A spin glass with local fields on the three-leg ladder, repeating every 18 sites

The infinite three-leg ladder consists of the integer points (x, y) with y = 0, 2 (type A) or 1 (type B), with metric R² = x² + y². Spins σ = ±1 have H = −Σ J σσ′ − Σ η σ, with bonds on the pairs at R² = 1. The couplings have period (6,0). A cell's sites are a (0,0), b (1,0), c (2,0), d (3,0), e (4,0), f (5,0), g (0,1), h (1,1), i (2,1), j (3,1), k (4,1), l (5,1), m (0,2), n (1,2), o (2,2), p (3,2), q (4,2), r (5,2). Two letters name a bond, which may cross into the next cell. Unless listed, J = 1 and η = 0.

Sample 1: J = −1 on ab, bh, io, no, pq, qr; η = −1 on b, i, r; η = 1 on q; η = 2 on c.
Sample 2: J = −1 on af, ci, gh, io, lr, mr; η = −1 on a, r; η = −2 on g, n, p; η = 2 on e, f, j, l, o.
Sample 3: J = −1 on ci, lr; η = −1 on b, e; η = 1 on r; η = −2 on h; η = 2 on f.
Sample 4: J = −1 on bh, ek, fl, ij, io, mr; η = −1 on c, e, m; η = −2 on d, l, o; η = 2 on i.

Bound each sample's ground-state energy per cell, E₀, over all configurations of the infinite lattice.

Per cell, E = −S + 2W, where S is the sum of the strengths |J| and |η|, and W is that sum over the broken (positive) terms. A loop with a negative product of J, or a path [a…b] with a negative product of J and its two end fields, must break one of these terms. If such loops and paths are weighted so that those through each term add to at most its strength, their total weight is at most W. Those tried here repeat no letter, paths have at most 6 terms, and loops must close in the infinite lattice.

Sample 1 has S = 36. Its shortest candidates have 3 terms ([bc], [ci]), and the best weights give W ≥ 2. Breaking bc, ci in every cell would pay for these, but gives ijpo no break. Allowing up to 4, 5, 6 terms (7, 11, 31 candidates) gives 4, 4, 5.
The certificate puts weight 1 on bcih, klrq, [bagmr]; 1/2 on ijpo, [cdji], [iopq], [cdjpq]. So E₀ ≥ −36 + 2·5 = −26.
Setting σ = +1 only on b, c, o, q breaks cd, ci, kq, op, b (a single letter is a field), so W = 5 and E₀ = −26. The shortest loops and paths proved 40% of W. A ground state can break terms with spare strength only at zero density, and here these are af, de, ef, ek, fl, gh, gl, hn, jk, mn, no, c.

Sample 2 has S = 48. Its shortest candidates have 3 terms ([gl], [jp], [no], [op]), and the best weights give W ≥ 4. Breaking gl, jp, no, op in every cell would pay for these, but gives abhg no break. Allowing up to 4, 5, 6 terms (19, 47, 103 candidates) gives 17/2, 17/2, 9.
The certificate puts weight 1 on [gl], [jp], [op], klrq, [nmr]; 1/2 on [no], abhg, bcih, cdji, hion, [ghn], [jio], [abcde]. So E₀ ≥ −48 + 2·9 = −30.
Setting σ = +1 only on d, e, f, i, j, k, l breaks cd, gh, gl, hi, jp, kq, mr, o, so W = 9 and E₀ = −30. The shortest loops and paths proved 44% of W. Strength is spare on af, ag, de, dj, ef, ek, fl, gm, jk, pq, a, e, f, g, j, l.

Sample 3 has S = 37. Its shortest candidate has 3 terms ([ef]), and the best weights give W ≥ 1. Breaking ef in every cell would pay for it, but gives bcih no break. Allowing up to 4, 5 terms (7, 15 candidates) gives 4, 5.
The certificate puts weight 1 on [ef], cdji, klrq, [baf], [hnmr]. So E₀ ≥ −37 + 2·5 = −27.
Setting σ = +1 only on r breaks ci, mr, qr, f, so W = 5 and E₀ = −27. The shortest loops and paths proved 20% of W. Strength is spare on ag, bc, bh, de, ek, fl, gh, gl, gm, hi, io, jk, jp, no, op, pq, h.

Sample 4 has S = 41. Its shortest candidate has 3 terms ([ci]), and the best weights give W ≥ 1. Breaking ci in every cell would pay for it, but gives abhg no break. Allowing up to 4 terms (13 candidates) gives 6.
The certificate puts weight 1 on [ci], abhg, dekj, hion, [efl], [lrm]. So E₀ ≥ −41 + 2·6 = −29.
Setting σ = +1 only on h, i breaks ci, ek, fl, gh, hn, mr, so W = 6 and E₀ = −29. The shortest loops and paths proved 17% of W. Strength is spare on af, bc, cd, gl, gm, ij, jp, kl, kq, mn, op, pq, qr, d, i, o.

All this took 0.2 s.